Weighted clusters for the spin-1/2 XXZ model on a 1/3-depleted square lattice, J = (1, 1, 1), Δ = −0.25

Spins 1/2 sit on an infinite square lattice with 1/3 of its sites removed. Its 2D cell has four sites (A, B, C1, C2), and B(−1,0) is B shifted by (−1,0) cells. Each cell's five bonds form three symmetry classes:
class 1, J₁ = 1: A–B, A–B(−1,0) (making chains)
class 2, J₂ = 1: A–C1, A–C2 (making three-site paths)
class 3, J₃ = 1: C1–C2(0,1) (making dimers)
H = Σ J (SˣᵢSˣⱼ + SʸᵢSʸⱼ + Δ SᶻᵢSᶻⱼ) counts each bond once, with Δ = −0.25 and ħ = 1. Bound the ground-state energy per site, e.

Bounds are rounded outwards (lower ones down, upper ones up). Gaps and percentages come from the printed numbers.

Let t₁, t₂, t₃ be the means of ⟨SˣSˣ + SʸSʸ⟩ over each class and z₁, z₂, z₃ those of ⟨SᶻSᶻ⟩ over each class. Then e = 0.5 t₁ + 0.5 t₂ + 0.25 t₃ − 0.125 z₁ − 0.125 z₂ − 0.0625 z₃. One bond splits by its total Sᶻ, with levels −0.4375, 0.5625, −0.0625. Term by term, e ≥ −(5/4) × 0.4375 > −0.5469.

Any state bounds e from above. These repeat a unit along the given cell vectors, perhaps with commuting or disjoint gates on top, so that interval arithmetic can evaluate them on the infinite lattice.
optimized unit | repeated by | e ≤
eight unentangled spins | (1,0) (0,2) | −0.3125 + 10⁻⁶
eight spins with 10 commuting gates exp(−iθSᶻSᶻ), one a bond, in local axes | (1,0) (0,2) | −0.3374
one 16-site cluster | (2,0) (1,−2) | −0.3370
one 16-site cluster joined by three 4-site gates | (2,0) (0,2) | −0.3424

For Anderson's cluster bound, spread one cell's total couplings, 2 for t₁, 2 for t₂, 1 for t₃, −0.5 for z₁, −0.5 for z₂ and −0.25 for z₃, over the matching terms in a cluster, to make an operator W. Averaged over its symmetry copies, ⟨W⟩ = 4e in the ground state, so e ≥ λ/4 for its lowest eigenvalue λ. The weights can be tuned, and other terms added with weights that cancel over equivalent places, since neither changes that average. These are five of 35 clusters tried with tuned weights, each the best trade-off of bound and simplicity in its size range, except IV, picked as a weaker contrast:
I, A with its four neighbours and two further sites: A, B, B(−1,0), C1, C2, C1(0,−1), C2(0,1)
II, A with its four neighbours and four further sites: A, B, B(−1,0), C1, C2, A(1,0), A(−1,0), C1(0,−1), C2(0,1)
III, C1 with its two neighbours and nine further sites: C1, A, C2(0,1), A(0,1), C2, C1(0,−1), C1(0,1), B, B(−1,0), A(0,−1), A(1,0), A(−1,0)
IV, a class-3 bond with its two neighbours and eight further sites: C1, C2(0,1), A, A(0,1), C2, C1(0,1), C1(0,−1), C2(0,2), B, B(−1,0), B(0,1), B(−1,1)
V, C1 with its two neighbours and eleven further sites: C1, A, C2(0,1), A(0,1), C2, C1(0,−1), C1(0,1), B, B(−1,0), A(0,−1), A(1,0), A(−1,0), B(0,1), B(−1,1)

The table has certified lower bounds on e, with the number of free weights in brackets. The gap is from a row's best bound to the best trial state's energy, relative to that energy's magnitude, 0.3424.
cluster | sites | bonds by class | equal weights | tuned weights | added pair terms | added four-site terms | gap | seconds
I | 7 | 2+2+2 | −0.3609 | none free | none free | none free | 5.4% | 0.1
II | 9 | 4+2+2 | −0.3698 | −0.3567 (2) | none free | none free | 4.2% | 0.6
III | 12 | 4+5+2 | −0.3785 | −0.3543 (12) | −0.3540 (44) | not run | 3.4% | 3
IV | 12 | 4+4+3 | −0.3604 | −0.3570 (4) | −0.3564 (12) | not run | 4.1% | 1
V | 14 | 6+5+2 | −0.3683 | −0.3530 (14) | −0.3513 (60) | not run | 2.6% | 26
On V, tuned weights close 59% of the gap from −0.3683 and added pair terms 6.6%.

Number the sites of III from 1 to 12. Each row's terms share its weight evenly.
for | terms | equal weight | mean in a ground state of that W | tuned weight
t₁ | 2–8, 2–9 | 1 | −0.247 | 1.53
t₁ | 8–11, 9–12 | 1 | −0.415 | 0.47
t₂ | 1–2 | 0.4 | −0.233 | 0.85
t₂ | 2–5 | 0.4 | −0.288 | 0.86
t₂ | 3–4 | 0.4 | −0.249 | 0.14
t₂ | 4–7 | 0.4 | −0.425 | 0
t₂ | 6–10 | 0.4 | −0.381 | 0.15
t₃ | 1–3 | 0.5 | −0.382 | 0.5
t₃ | 5–6 | 0.5 | −0.312 | 0.5
z₁ | 2–8, 2–9 | −0.25 | −0.042 | −0.28
z₁ | 8–11, 9–12 | −0.25 | −0.166 | −0.22
z₂ | 1–2 | −0.1 | −0.035 | −0.18
z₂ | 2–5 | −0.1 | −0.062 | −0.19
z₂ | 3–4 | −0.1 | −0.049 | −0.06
z₂ | 4–7 | −0.1 | −0.176 | 0
z₂ | 6–10 | −0.1 | −0.137 | −0.07
z₃ | 1–3 | −0.125 | −0.138 | −0.13
z₃ | 5–6 | −0.125 | −0.084 | −0.12
Equal weights let t₂ be −0.425 on 4–7 but −0.233 on the equivalent 1–2. Tuning gives these two terms the weights 0 and 0.85, and both means become −0.279 in a mixture of the tuned W's lowest states. For total Sᶻ = 0, 1, 2, 3, 4, W's lowest levels are −1.4169, −1.4169, −1.3916, −1.3259, −1.1849, and no other sector goes below the least of them. With these rounded weights, interval Cholesky factorization proves W ≥ −1.4170, so e ≥ −0.3543.

That optimum still tells apart operators that the lattice makes equivalent. Added terms equalize the set below, the best of up to four tried, using two of the 32 further free weights.
added terms | mean beforehand | weight
SˣSˣ + SʸSʸ on 1–10 | 0.221 | 0.025
SˣSˣ + SʸSʸ on 2–7 | 0.192 | −0.054
SˣSˣ + SʸSʸ on 4–5 | 0.221 | 0.029
The 18 earlier weights are now 1.55, 0.45, 0.861, 0.87, 0.14, −0.026, 0.155, 0.485, 0.515, −0.293, −0.207, −0.178, −0.184, −0.077, 0.017, −0.078, −0.115, −0.135. With this rounding, W ≥ −1.4163, so e ≥ −0.3541, a gain of 0.0002. The table's −0.3540 comes from a separate certificate, with all 44 free weights tuned to seven decimals.

The best lower bound is the table's entry for V with added pair terms, whose certificate isn't printed. So −0.3513 ≤ e ≤ −0.3424, which is 0.0299 to 0.0388 below the unentangled state's −0.3125. Quantum Monte Carlo on 864 sites at temperature 1/40 gives an uncertified −0.3444 ± 0.0001, 78% of the way from the lower bound to the upper.
uncertified mean | optimum of cluster V | best trial state | difference × coefficient in e
t₁ | −0.2947 | −0.2801 | 0.0073
t₂ | −0.2742 | −0.2715 | 0.0014
t₃ | −0.3420 | −0.3350 | 0.0018
z₁ | −0.0545 | −0.0468 | −0.0010
z₂ | −0.0457 | −0.0438 | −0.0002
z₃ | −0.0988 | −0.0927 | −0.0004
The last column adds up to 0.0089, which is cluster V's gap.

Retuning cluster III, without added terms, at other values of Δ gives these bounds, beside some of its uncertified means:
Δ | e ≥ | z₁ | z₂ | z₃
−0.85 | −0.3178 | −0.03 | −0.03 | −0.04
−0.65 | −0.3274 | −0.04 | −0.04 | −0.06
−0.45 | −0.3397 | −0.05 | −0.05 | −0.08
−0.05 | −0.3711 | −0.07 | −0.05 | −0.12
0.15 | −0.3899 | −0.07 | −0.06 | −0.13
0.55 | −0.4339 | −0.09 | −0.07 | −0.16
Used as a trial state at another Δ, the original ground state has energy e + (0.5 z₁ + 0.5 z₂ + 0.25 z₃)(Δ + 0.25), which can't be below that row's bound. Since e ≤ −0.3424, Δ = 0.55 gives 0.5 z₁ + 0.5 z₂ + 0.25 z₃ ≥ (−0.4339 + 0.3424)/0.8 ≥ −0.115 and Δ = −0.85 gives 0.5 z₁ + 0.5 z₂ + 0.25 z₃ ≤ (−0.3178 + 0.3424)/(−0.6) ≤ −0.041.